Casimir bounds for Cr₆ as a doubly bridged pair of triangles

All 6 sites are Cr³⁺ (s = 3/2). H = Σ J Sᵢ·Sⱼ over 8 bonds (model values, cm⁻¹):
J = 16 on 1–2, 1–3, 4–6, 5–6
J = 12 on 2–5, 3–4
J = 8 on 2–3, 4–5
Bound E₀, the lowest of its 4096 energies, by splitting H into solvable pieces.

Bounds are rounded outwards (lower ones down, upper ones up). Gaps, the slack and its shares come from the printed numbers.

If H is a sum of pieces, E₀ is at least the sum of their lowest eigenvalues. S(A) sums the spins on the sites A, so S(A)² = Σ s(s+1) + 2Σ Sᵢ·Sⱼ. Two such spins of sizes a and b, coupled to c (written a ⊗ b → c), have S(A)·S(B) = [c(c+1) − a(a+1) − b(b+1)]/2. Images are under the 4 symmetries generated by (2 3)(4 5) and (1 6)(2 4)(3 5).

Minimizing each bond, E₀ ≥ −4×16×(3/2)×(3/2 + 1) − 2×8×(3/2)×(3/2 + 1) − 2×12×(3/2)×(3/2 + 1) = −390. That would need S₂·S(1,3,5) = −3×3.75 = −11.25, below its minimum −8.25.

A star is a site with some of its neighbours. A linear program shares the couplings among stars:
  4 S₂·S(1,3,5) ≥ −4×(3/2)×(9/2 + 1) = −33; likewise S₃·S(1,2,4), S₄·S(3,5,6) and S₅·S(2,4,6)
  10 S₁·S(2,3) ≥ −10×(3/2)×(3 + 1) = −60; likewise S₆·S(4,5)
  2 S₂·S(1,5) ≥ −2×(3/2)×(3 + 1) = −12; likewise S₃·S(1,4), S₄·S(3,6) and S₅·S(2,6)
Pairs in several pieces get their full J: 10 + 4 + 2 = 16 on 1–2; 2×4 = 8 on 2–3; 2×4 + 2×2 = 12 on 2–5 (and pairs equivalent by symmetry). So E₀ ≥ −4×33 − 2×60 − 4×12 = −300. No weights do better: ⟨Sᵢ·Sⱼ⟩ = −3 on 1–2, 1–3, 2–5, 3–4, 4–6, 5–6; −2.25 on 2–3, 4–5 obeys all such inequalities at this energy. But it makes S(1,2,3)² = 11.25 + 2×(−2×3 − 2.25) = −5.25, below its minimum 0.75.

Adding triangles:
  2 S₁·S(2,3) ≥ −2×(3/2)×(3 + 1) = −12; likewise S₆·S(4,5)
  4 S(1,2,3)² ≥ 4×(1/2)×(3/2) = 3; likewise S(4,5,6)²
  6 S₂·S(1,5) ≥ −6×(3/2)×(3 + 1) = −36; likewise S₃·S(1,4), S₄·S(3,6) and S₅·S(2,6)
Pairs in several pieces get their full J: 8 + 6 + 2 = 16 on 1–2; 2×6 = 12 on 2–5 (and pairs equivalent by symmetry). Subtract the squares' s(s+1) terms, 24×3.75 = 90. So E₀ ≥ −2×12 + 2×3 − 4×36 − 90 = −252. Bicliques such as S(2,4)·S(3,5) gain nothing.

S(A)², S(B)² and S(A)·S(B) commute, so mixed pieces are solvable too, bonded or not:
  1.1 S₂·S(1,3,5) + 0.25 S(1,3,5)² is least at 3/2 ⊗ 5/2 → 1: 1.1×(−5.25) + 0.25×8.75 = −3.5875 [4 images]
  9.1 S₁·S(2,3) + 2.275 S(2,3)² is least at 3/2 ⊗ 3 → 3/2: 9.1×(−6) + 2.275×12 = −27.3 [2 images]
  −2.45 S₁·S(4,5) + 0.625 S(4,5)² is least at 3/2 ⊗ 2 → 7/2: −2.45×3 + 0.625×6 = −3.6 [2 images]
  4.9 S₂·S(1,5) + 1.225 S(1,5)² is least at 3/2 ⊗ 3 → 3/2: 4.9×(−6) + 1.225×12 = −14.7 [4 images]
  −0.5 S₂·S(4,6) + 0.2 S(4,6)² is least at 3/2 ⊗ 1 → 5/2: −0.5×1.5 + 0.2×2 = −0.35 [4 images]
Pairs in several pieces get their full J: 9.1 + 4.9 + 1.1 + 0.5 + 0.4 = 16 on 1–2; 2.45 + 0.5 − 0.5 − 2.45 = 0 on 1–4; 4.55 + 1.25 + 2×1.1 = 8 on 2–3; 2×0.5 − 2×0.5 = 0 on 2–4; 2×4.9 + 2×1.1 = 12 on 2–5 (and pairs equivalent by symmetry). Subtract the squares' s(s+1) terms, 26×3.75 = 97.5. So E₀ ≥ −4×3.5875 − 2×27.3 − 2×3.6 − 4×14.7 − 4×0.35 − 97.5 = −233.85.

Any state's mean energy bounds E₀ from above. A collinear state with 2, 3, 6 down frustrates 2–3, 4–5 and gives −4×36 − 2×27 + 2×18 = −162. In a coupled state Sᵢ acts as gᵢS(A) (projection theorem), with g = 1 at first. Joining A to B adds the energy K times the product S(A)·S(B), where K = Σ J gᵢgⱼ over the bonds between them:
  Align S(1,4) to 3: g = 1/2.
  Align S(2,6) to 3: g = 1/2.
  S(2,6) with S₅, 3 ⊗ 3/2 → 3/2: product (3.75 − 12 − 3.75)/2 = −6, K = 12×(1/2) + 16×(1/2) = 14, energy −84; g scales by (12 − 6)/3.75 = 8/5 and −3/5.
  S(2,5,6) with S₃, 3/2 ⊗ 3/2 → 3: product (12 − 3.75 − 3.75)/2 = 2.25, K = 8×(4/5) = 6.4, energy 14.4; g scales by 1/2 and 1/2.
  S(1,4) with S(2,3,5,6), 3 ⊗ 3 → 0: product (0 − 12 − 12)/2 = −12, K = 2×16×(2/5)×(1/2) + 16×(1/2)×(1/2) + 12×(1/2)×(1/2) + 8×(−3/10)×(1/2) = 12.2, energy −146.4.
So E₀ ≤ −84 + 14.4 − 146.4 = −216, with S = 0.

method | certified E₀ | relative gap to −224.72
8 bonds | ≥ −390.00 | 74%
+ 18 stars | ≥ −300.00 | 33%
+ 2 triangles | ≥ −252.00 | 12%
+ 1 biclique | ≥ −252.00 | 12%
16 pieces as above | ≥ −233.85 | 4.1%
best mixed pieces found (<0.1 s) | ≥ −233.73 | 4.0%
SDP, ⟨O†O⟩ ≥ 0 for O linear in the spins (6 moments, <0.1 s) | ≥ −270.01 | 20%
SDP, O quadratic (45 moments, <0.1 s) | ≥ −226.88 | 0.96%
collinear | ≤ −162.00 | 28%
coupled | ≤ −216.00 | 3.9%
diagonalization (blocks ≤ 120, <0.1 s) | −224.73 to −224.72 | 0

Uncertified ⟨Sᵢ·Sⱼ⟩, averaged over images, in the ground state (coupled state in brackets): −2.77 (−2.70) on 1–2, 1.54 (1.80) on 2–3, −3.00 (−3.00) on 2–5. The last split's slack, −224.72 + 233.85 = 9.13, divides among its pieces by how far their means in that state (from unrounded correlations) exceed their minima:
piece | mean | minimum | share with images
1.1 S₂·S(1,3,5) + 0.25 S(1,3,5)² | −2.99 | −3.5875 | 26%
−2.45 S₁·S(4,5) + 0.625 S(4,5)² | −2.52 | −3.6 | 24%
−0.5 S₂·S(4,6) + 0.2 S(4,6)² | 0.15 | −0.35 | 22%
9.1 S₁·S(2,3) + 2.275 S(2,3)² | −26.36 | −27.3 | 21%
4.9 S₂·S(1,5) + 1.225 S(1,5)² | −14.53 | −14.7 | 7%

Diagonalization finds S = 0 for the ground state. It puts other total spins, led by 1, above −214.36, so at least 10.36 cm⁻¹ higher.